Delsarte–Yudin and Cohn–Woo three-point bounds for 20 particles on the sphere S² with the Riesz repulsion 1/r⁶

N = 20 classical particles lie on the unit sphere in ℝ³, and r is the chord between two. The energy E sums 1/r⁶ over all 190 pairs, and E₀ is its minimum.

Bounds are rounded outwards (lower ones down, upper ones up). The percentages that pairs and triples leave or close come from the printed bounds.

With t = x·y = 1 − r²/2, a pair has f(t) = 1/(2 − 2t)³. The zonal polynomials of S² are P₁ = t, P₂ = (3t² − 1)/2, P₃ = (5t³ − 3t)/2, P₄ = (35t⁴ − 30t² + 3)/8, P₅ = (63t⁵ − 70t³ + 15t)/8, P₆ = (231t⁶ − 315t⁴ + 105t² − 5)/16, … By the addition theorem, each structure factor S_k = 1 + (1/10) Σ_pairs P_k(t) is a sum of squares. For h = Σ c_k P_k,
E = 200 c₀ − 10 h(1) + Σ_pairs (f − h) + 10 Σ_(k≥1) c_k S_k,
so E₀ ≥ 200 c₀ − 10 h(1) if h ≤ f and c₁, c₂, … ≥ 0.

Where should h touch f? The uniform moments are ⟨t^j⟩ = 0, 1/3, 0, 1/5, 0, 1/7, 0, … If S₁ to S_m vanished, a particle's 19 partners would have Σ t^j = 20⟨t^j⟩ − 1 = −1, 17/3, −1, 3, −1, 13/7, −1, … up to j = m. Rule m, the Gauss or Radau quadrature for these sums, puts w partners at each root t of a polynomial. As f's derivatives are nonnegative, its Hermite interpolant there is an h ≤ f. Each has c_k ≥ 0, and proves E₀ ≥ 10 Σ w f. The last column is the rule's own 1 + Σ w P_(m+1)(t), which no real configuration can make negative. All entries are calculated from the unrounded t and w.
m | polynomial | t (w) | f(t) | lower bound | S_(m+1)
1 | 19t + 1 | −1/19 (19) | 0.1072 | 20 | −8.4
2 | (t + 1)(27t − 7) | −1 (4.71), 7/27 (14.29) | 0.01563, 0.3075 | 44 | −8.6
3 | 24t² + 3t − 7 | −0.606 (9.33), 0.481 (9.67) | 0.03017, 0.8950 | 89.3 | −5.3
4 | (t + 1)(35t² − 8t − 7) | −1 (2.04), −0.347 (9.46), 0.576 (7.5) | 0.01563, 0.05111, 1.638 | 128.1 | −4.8
5 | 55t³ + 15t² − 27t − 3 | −0.801 (4.92), −0.107 (8.09), 0.635 (5.99) | 0.02141, 0.09209, 2.576 | 162.8 | −2.4
6 | (t + 1)(7t³ − 3t) | −1 (1), −0.655 (5.44), 0 (7.11), 0.655 (5.44) | 0.01563, 0.02759, 0.1250, 3.035 | 175.7 | 0
The rule for m = 7 is the same. Rule 6 has S₈ = 7.3, S₉ = 0, S₁₀ = −0.81, S₁₁ = 0, S₁₂ = 1.1. Imposing S_k ≥ 0 up to k = 22 gives 177.03.

For an explicit h of degree 5, round the nodes to −0.8, −0.8, −0.1, −0.1, 0.6, 0.6 (doubled where h is tangent). Calculated unrounded and shown to 3 decimals, f's divided differences are
order 0: 0.021, 0.021, 0.094, 0.094, 1.953, 1.953
order 1: 0.036, 0.104, 0.256, 2.656, 14.648
order 2: 0.097, 0.218, 3.428, 17.132
order 3: 0.173, 2.293, 19.577
order 4: 1.514, 12.345
order 5: 7.736
h = 0.021 + 0.036(t + 0.8) + 0.097(t + 0.8)² + 0.173(t + 0.8)²(t + 0.1) + 1.514(t + 0.8)²(t + 0.1)² + 7.736(t + 0.8)²(t + 0.1)²(t − 0.6)
= 0.103 − 0.072t − 1.529t² + 2.048t³ + 10.798t⁴ + 7.736t⁵
= 1.753 + 4.473 P₁ + 5.151 P₂ + 4.258 P₃ + 2.468 P₄ + 0.982 P₅.
Here f − h = (t + 0.8)²(t + 0.1)²(t − 0.6)² f⁽⁶⁾(ξ)/720 ≥ 0, h(1) = 19.085 and E₀ ≥ 159.

Could real particles follow rule 6? Call its shells A, B, C, D. The polynomials ℓ_a = Σ ℓ_ak P_k that are 1 on shell a and 0 on the others are −0.3 P₁ − 0.7 P₃, 0.3889 − 0.1846 P₁ + 0.7778 P₂ + 1.3513 P₃, 0.2222 − 0.4 P₁ − 1.5556 P₂ − 0.9333 P₃, 0.3889 + 0.8846 P₁ + 0.7778 P₂ + 0.282 P₃. Sums of their products would be uniform averages, so a pair in shell c, at t, would carry 20 Σ ℓ_ak ℓ_bk P_k(t)/n_k − ℓ_a(1)δ_bc − ℓ_b(1)δ_ac triangles with the other sides a and b, where n_k = 1, 3, 5, 7 counts harmonics. The table uses the unrounded t and ℓ, and takes each triangle on one of its sides.
ab on c | Gram determinant | count
AA on A | −4 | 0
AB on A | −2.738 | 0
AC on A | −1 | 0
AD on A | −0.119 | 0
BB on A | −1.714 | 0
BC on A | −0.429 | 0
BD on A | 0 | 5.444
CC on A | 0 | 7.111
CD on A | −0.429 | 0
DD on A | −1.714 | 0
BB on B | −0.847 | 0.019
BC on B | 0.143 | 2.37
BD on B | 0.275 | 2.055
CC on B | 0.571 | 2.37
CD on B | 0.143 | 2.37
DD on B | −0.847 | 0.019
CC on C | 1 | 1.481
CD on C | 0.571 | 1.815
DD on C | 0.143 | 1.815
DD on D | 0.275 | 2.055
The count is positive, although a negative determinant forbids the triangle, for BB on B and DD on B.

For three distinct particles x, y, z let u = x·y, v = x·z, p = y·z − uv and q = (1 − u²)(1 − v²). The zonal polynomials of the azimuths about x become Q₀ = 1, Q₁ = p, Q₂ = 2p² − q, Q₃ = 4p³ − 3pq, Q₄ = 8p⁴ − 8p²q + q², Q₅ = 16p⁵ − 20p³q + 5pq², … Averaged over triples, M_k[i, j] = 18⟨u^i v^j Q_k⟩ + ⟨u^(i+j) (1 − u²)^k⟩ is positive semidefinite, by the same addition theorem, and the Gram determinant requires q ≥ p². A semidefinite program adds this up to total degree D, and interval arithmetic verifies its bound.
D | moments | nearest shells t (w) with w > 0.06, uncertified | lower bound | seconds
12 | 101 | …, −1 (0.7), −0.67 (5.2), −0.12 (2.8), 0.06 (4.6), 0.66 (5.4) | no gain | 1.1
14 | 146 | …, −0.27 (0.9), −0.03 (4.7), 0.14 (2), 0.52 (0.1), 0.66 (5.2) | 178.83 | 3.5
16 | 203 | …, −0.12 (3.1), 0.08 (4), 0.38 (0.3), 0.65 (3.3), 0.68 (1.9) | 181.40 | 11

The best of 1000 numerical descents has, numerically, the point group D3h, 4 kinds of site (6 + 6 + 6 + 2) and the Delaunay coordinations 5 (×12), 6 (×8), with t from −1 to 0.684. Its verified energy gives 181.40 ≤ E₀ ≤ 185.97. Pairs alone leave 4.8% of the upper bound. Triples close 0% of that at D = 12, 20.1% at D = 14 and 48.9% at D = 16, leaving 2.5%.

At D = 16 the gain over pairs (uncertified) falls to 92% without M₀, 48% without M₁, 62% without M₂, 57% without M₃, 58% without M₄ and 53% without M₅. It stays above 95% without q ≥ p². These tests don't cover the other constraints. S₁ to S₁₀ are 0.00096, 0.0013, 0.00074, 0.0016, 0.0013, 0.093, 0.64, 5.5, 0.66, 0.20 in the relaxed optimum and 0, 6.9×10⁻⁵, 0.0068, 0.013, 0.00074, 0.21, 0.61, 5.3, 0.59, 0.19 in the trial. On the trial, the certificate's slack comes from penalized triangles (67%), M₁ (6%) and smaller terms (27%). No pair's slack can exceed the gap, so interval bounds on it show that a ground state has every r ≥ 0.55.